The order of the low levels of NeH⁹⁺ at R = 0.3 bohr

Two electrons move in the continuum around fixed nuclei: Ne and H are a distance R apart, where R = 0.3. In atomic units Ĥ = h₁ + h₂ + 1/r₁₂, with h = −∇²/2 − 10/r_Ne − 1/r_H. Energies omit the nuclear repulsion, 10/0.3 ≈ 33.333. The point group is C∞v, of whose rotations about the z axis only multiples of 45° are used to sort the states. Levels are numbered 1¹Σ⁺, 2¹Σ⁺, … in each sector. How much of their order can be proved?

Bounds are rounded outwards (lower ones down, upper ones up). Gaps come from the printed numbers.

The states of h below −3.2 are counted by the eigenvalues above 1 of its Birman–Schwinger kernel. Expanding that in 1300 Sturmians, with a bound on the rest, shows that eigenvalue number 31 is at most 0.876, so there are only 30: 10×σ + 6×π + 3×δ + φ. Gaussian orbitals |i⟩ approximate those, and 3×π + 5×σ + δ more allow for correlation. Bounds on their residuals prove h ≥ Σ eᵢ|i⟩⟨i| − 3.2(1 − P), where P projects on all 43. These are the main ones used below, with their radius about the centre of charge, their mean inverse distance from each kind of centre (which shows where they sit) and their e:

orbital | √⟨r²⟩ | ⟨1/r_Ne⟩ | ⟨1/r_H⟩ | e
1σ | 0.174 | 10.01 | 3.35 | −53.334
2σ | 0.501 | 2.79 | 3.54 | −15.773
1π | 0.517 | 2.63 | 2.13 | −14.570
3σ | 0.616 | 2.58 | 1.59 | −14.061
4σ | 1.2 | 1.23 | 1.41 | −6.882
5σ | 1.0 | 1.25 | 1.33 | −6.812
2π | 1.0 | 1.23 | 1.25 | −6.749
1δ | 1.0 | 1.20 | 1.14 | −6.655
3π | 1.2 | 1.19 | 1.04 | −6.560
6σ | 1.4 | 1.17 | 0.86 | −6.393

Without repulsion a configuration has its bare energy, the sum of its e. A state with an electron outside P is only known to lie above −53.334 − 3.2 = −56.534, a ceiling on every bound from these orbitals. Bazley's projection restores part of the repulsion: by Cauchy–Schwarz, 1/r₁₂ is at least the operator that is (Q r₁₂ Q)⁻¹ on a set Q of configurations and 0 elsewhere, so that replacement lowers every level. Here Q holds all 1849 products, and the true Ĥ in the same space gives upper bounds (16 s). Each gap is relative to the level's distance below the one-electron ion at −53.327.

level | leading configuration (uncertified) | its bare energy | lower | upper | gap
1¹Σ⁺ | (1σ)² over 99% | −53.334 − 53.334 = −106.668 | −100.970 | −100.539 | 0.91%
1³Σ⁺ | 1σ 2σ 98% | −53.334 − 15.773 = −69.107 | −66.843 | −66.813 | 0.22%
2¹Σ⁺ | 1σ 2σ 98% | −53.334 − 15.773 = −69.107 | −66.504 | −66.397 | 0.82%
1³Π | 1σ 1π 99% | −53.334 − 14.570 = −67.904 | −65.640 | −65.608 | 0.26%
2³Σ⁺ | 1σ 3σ 98% | −53.334 − 14.061 = −67.395 | −65.425 | −65.400 | 0.21%
1¹Π | 1σ 1π 98% | −53.334 − 14.570 = −67.904 | −65.390 | −65.305 | 0.71%
3¹Σ⁺ | 1σ 3σ 98% | −53.334 − 14.061 = −67.395 | −65.129 | −65.041 | 0.75%
3³Σ⁺ | 1σ 4σ 94% | −53.334 − 6.882 = −60.216 | −59.156 | −59.128 | 0.48%
4¹Σ⁺ | 1σ 4σ 96% | −53.334 − 6.882 = −60.216 | −59.079 | −59.023 | 0.98%
4³Σ⁺ | 1σ 5σ 96% | −53.334 − 6.812 = −60.146 | −58.989 | −58.942 | 0.84%
5¹Σ⁺ | 1σ 5σ 98% | −53.334 − 6.812 = −60.146 | −58.982 | −58.931 | 0.91%
2³Π | 1σ 2π 96% | −53.334 − 6.749 = −60.083 | −58.945 | −58.900 | 0.81%
2¹Π | 1σ 2π 98% | −53.334 − 6.749 = −60.083 | −58.936 | −58.888 | 0.86%
1³Δ | 1σ 1δ 98% | −53.334 − 6.655 = −59.989 | −58.867 | −58.821 | 0.84%
1¹Δ | 1σ 1δ 98% | −53.334 − 6.655 = −59.989 | −58.864 | −58.817 | 0.86%
3³Π | 1σ 3π 96% | −53.334 − 6.560 = −59.894 | −58.832 | −58.802 | 0.55%
3¹Π | 1σ 3π 96% | −53.334 − 6.560 = −59.894 | −58.772 | −58.722 | 0.93%
5³Σ⁺ | 1σ 6σ 97% | −53.334 − 6.393 = −59.727 | −58.753 | −58.726 | 0.50%

The same calculation puts every other level at −58.677 or above, so exactly 5·1 + 4·2 + 5·3 + 4·6 = 52 states lie lower, counting each level's spin and spatial degeneracy. The proved order is 1¹Σ⁺ < 1³Σ⁺ < 2¹Σ⁺ < 1³Π < 2³Σ⁺ < 1¹Π < 3¹Σ⁺ < 3³Σ⁺ < 4¹Σ⁺ < {4³Σ⁺, 5¹Σ⁺, 2³Π, 2¹Π} < {1³Δ, 1¹Δ, 3³Π} < {3¹Π, 5³Σ⁺}, with chains of overlapping enclosures in braces. Within braces, 4³Σ⁺ lies below 2¹Π. Repulsion puts 2³Σ⁺ below 1¹Π, although 1σ 3σ starts 0.509 above 1σ 1π.

Separate Temple–Lehmann bounds with correlated Gaussians narrow 1¹Σ⁺ to [−100.5494031, −100.5493726], 1³Σ⁺ to [−66.81988, −66.81600] and 1³Π to [−65.61374, −65.61130].

Where one configuration makes up at least half of both a triplet and a singlet of the same symmetry, the best of these enclosures test Hund's rule. The means are those of the pure configuration in each spin:

configuration | levels | ⟨r₁₂⟩ | ⟨1/r₁₂⟩ | singlet − triplet | lower level
1σ 2σ | 1³Σ⁺, 2¹Σ⁺ | 0.509, 0.480 | 2.36, 2.84 | [0.31200, 0.42288] | triplet
1σ 1π | 1³Π, 1¹Π | 0.514, 0.484 | 2.35, 2.73 | [0.22130, 0.30874] | triplet
1σ 3σ | 2³Σ⁺, 3¹Σ⁺ | 0.589, 0.576 | 2.02, 2.45 | [0.271, 0.384] | triplet
1σ 4σ | 3³Σ⁺, 4¹Σ⁺ | 1.14, 1.14 | 1.12, 1.22 | [0.049, 0.133] | triplet
1σ 5σ | 4³Σ⁺, 5¹Σ⁺ | 0.969, 0.968 | 1.23, 1.25 | [−0.040, 0.058] | undecided
1σ 2π | 2³Π, 2¹Π | 0.975, 0.974 | 1.22, 1.23 | [−0.036, 0.057] | undecided
1σ 1δ | 1³Δ, 1¹Δ | 0.979, 0.979 | 1.20, 1.21 | [−0.043, 0.050] | undecided
1σ 3π | 3³Π, 3¹Π | 1.17, 1.16 | 1.11, 1.21 | [0.030, 0.110] | triplet